Bounds from closed walks for the mass-imbalanced Hubbard model on a chain with four-rings, hexagons and four sites per cell at n = 1

Spin-½ electrons move on an infinite one-dimensional lattice with sites A, B, C and D in each cell. Each cell's bonds, with the far end's cell offset in brackets, are of three types:
  α: A–B, C–D
  β: A–C, B–D
  γ: B–D(1), C–A(1)
Each site has three bonds.

  H = Σ_bonds [−t↑ T↑_ij − t↓ T↓_ij] + Σ_sites U d_i,

with T↑_ij = c†_i↑ c_j↑ + h.c., T↓_ij = c†_i↓ c_j↓ + h.c., n_i = n_i↑ + n_i↓ and d_i = n_i↑ n_i↓. Here t↑ = 1, t↓ = 0.8 and U = 4. There is n = 1 electron per site, with any magnetization, and e is the ground-state energy per site. What do closed walks prove about e and ⟨d⟩?

Bounds are rounded outwards (lower ones down, upper ones up). Gaps come from the printed bounds, as does the percentage after “at least”, which is rounded down.

The Langer–Mattis bound. The lattice is bipartite, with A and D on one side and B and C on the other, so averaging over particle–hole conjugation makes every ⟨n_iσ⟩ = ½. Then b_iσ = (2n_i,−σ − 1)c_iσ has {b, b†} = 1 and ⟨{c, b†}⟩ = 0, so c and b obey Pauli's principle as two orbitals would. Since d = (c†b + b†c)/4 + n_σ/2, H is quadratic in them apart from U/4 per site, and a level ε of the spin-up hopping matrix gives the block [[ε, 5/9], [5/9, 0]] for spin up and 0.8 times that for spin down, with U shared in the ratio of the hoppings. Filling the negative levels gives
  e ≥ 1 − avg √(0.81ε² + 1),
where avg is the mean over that matrix's spectrum. The Fermi sea of the mean hopping in a staggered magnetic field ±Δ has ⟨d_i⟩ = ¼ − m_i², m_i being its staggered shift of ⟨n_i↑⟩. With |U|m² ≥ 2Δm − Δ²/|U|,
  e ≤ 1 + Δ²/4 − avg √(0.81ε² + Δ²).

At wave number k the levels solve ε⁴ − (6 + 4 cos k)ε² + 5 + 4 cos k = 0. Let w count the walks of j steps to each site. Then Σw², averaged over the start, is M_2j = avg ε^2j.
  From A (and likewise B, C and D), by j:
    1: 1 on C(−1), B, C. Σw² = 3.
    2: 3 on A; 2 on D; 1 on A(−1), D(−1), A(1), D(1). Σw² = 17.
    3: 6 on B, C; 5 on C(−1); 4 on B(−1); 2 on B(1), C(1); 1 on B(−2), C(−2). Σw² = 123.
    4: 17 on A; 16 on D; 10 on A(−1), D(−1), A(1), D(1); 2 on A(−2), D(−2), A(2), D(2). Σw² = 961.
    5: 43 on B, C; 37 on C(−1); 36 on B(−1); 22 on B(1), C(1); 14 on B(−2), C(−2); 4 on B(2), C(2); 2 on B(−3), C(−3). Σw² = 7763.
    6: 123 on A; 122 on D; 87 on A(−1), D(−1), A(1), D(1); 30 on A(−2), D(−2), A(2), D(2); 4 on A(−3), D(−3), A(3), D(3). Σw² = 63953.
So M_2 = 3, M_4 = 17, M_6 = 123, M_8 = 961, M_10 = 7763 and M_12 = 63953.

In x = ε², the square root has negative even derivatives and positive odd ones. So Gauss's quadrature overestimates its mean, and Radau's, with an extra node at x = 0, underestimates it.
  One Gauss node, at M_2: e ≥ 1 − √(0.81 × 3 + 1) ≥ −0.8521.
  One Radau node, at M_4/M_2 = 17/3 with weight M_2²/M_4 = 9/17, and Δ = 1.6: 1 + 0.64 − (8/17) × 1.6 − (9/17)√(0.81 × 17/3 + 2.56) gives e ≤ −0.5285.
More nodes are zeros of the orthogonal polynomials P_(j+1) = εP_j − a_j P_(j−1), with a_j = 3, 8/3, 10/3, 0.9, 133/30, 320/399. Each sum is of weight × square root, and its bound is certified from unrounded values.
  Gauss, to M_6: x² − 9x + 10 = 0 at 1.29844 and 7.70156; 0.73426 × 1.43239 + 0.26574 × 2.69040 ≈ 1.76669, so e ≥ −0.7667.
  Radau, to M_8, Δ = 1.49: 10x² − 99x + 151 = 0 at 1.88365 and 8.01635; 0.15894 × 1.49000 + 0.61021 × 1.93542 + 0.23085 × 2.95184 ≈ 2.09927, so e ≤ −0.5442.
  Gauss, to M_10: 3x³ − 43x² + 165x − 133 = 0 at 1.09432, 4.80138 and 8.43763; 0.65371 × 1.37346 + 0.17525 × 2.21113 + 0.17104 × 2.79901 ≈ 1.76409, so e ≥ −0.7641.
  Radau, to M_12, Δ = 1.48: 133x³ − 2013x² + 8371x − 7507 = 0 at 1.23215, 5.36552 and 8.53767; 0.03410 × 1.48000 + 0.64701 × 1.78562 + 0.16386 × 2.55665 + 0.15503 × 3.01760 ≈ 2.09253, so e ≤ −0.5449.
Walks of 16, 24 or 32 steps give −0.7640 ≤ e ≤ −0.5449, in <0.1 s. By Radau's rule the lower formula is at most −0.7639.

Anderson's bound instead spreads one cell of H − μN over equivalent terms of an operator h on the sites A0 B0 C0 D0 A1 D1, numbered from 1, and takes its lowest level over all particle numbers. Sites are named by position, so B1 is site B of cell 1. The best weights, at μ = 2.18, round to
  h = −1.6(T↓_12 + T↓_34)/2 − 1.6(T↓_13 + T↓_24)/2 − 1.6(T↓_26 + T↓_35)/2 − 2(T↑_12 + T↑_34)/2 − 2(T↑_13 + T↑_24)/2 − 2(T↑_26 + T↑_35)/2 + 1.47(d_1 + d_4)/2 + 13.39(d_2 + d_3)/2 + 1.14(d_5 + d_6)/2 − 0.98(n_1 + n_4)/2 − 6.93(n_2 + n_3)/2 − 0.81(n_5 + n_6)/2.
With 0, 1, 2, … electrons the lowest levels are about 0.00, −4.66, −8.44, −10.18, −11.12, −11.48, −11.762, −11.723, −11.60, −10.91, −9.41, −5.86, −1.44. The proved minimum gives e ≥ [−11.7616 + 2.18 × 4]/4 = −0.7604.
Below, U varies, and the best bounds' gap is relative to |upper bound|.
U | Langer–Mattis | cluster | upper bound | gap
1 | −1.1835 | −1.2285 | −1.1571 | 2.3%
2 | −1.0081 | −1.0420 | −0.9071 | 11%
4 | −0.7640 | −0.7604 | −0.5449 | 40%
8 | −0.5003 | −0.4402 | −0.2942 | 50%
16 | −0.2852 | −0.2184 | −0.1504 | 45%
The cluster is better at U = 4, 8 and 16. At large U the two formulas tend to −4.86/|U| and −2.43/|U|.

At U = 4, a matrix-product state of bond dimension 100 improves the upper bound to −0.6545, so at least 50% of the gap between the two 32-step bounds lies on the upper side. Thus −0.7604 ≤ e ≤ −0.6545. The lower bound comes from the cluster, as worked above. Since e is concave in U with slope ⟨d⟩, the chord to U = 8 gives ⟨d⟩ ≥ (−0.4402 + 0.6545)/4 ≥ 0.053, and that to U = 1 gives ⟨d⟩ ≤ (−0.6545 + 1.1835)/3 ≤ 0.177. Uncertified, the lower formula's slope is 0.096, and the best trial state has 0.124.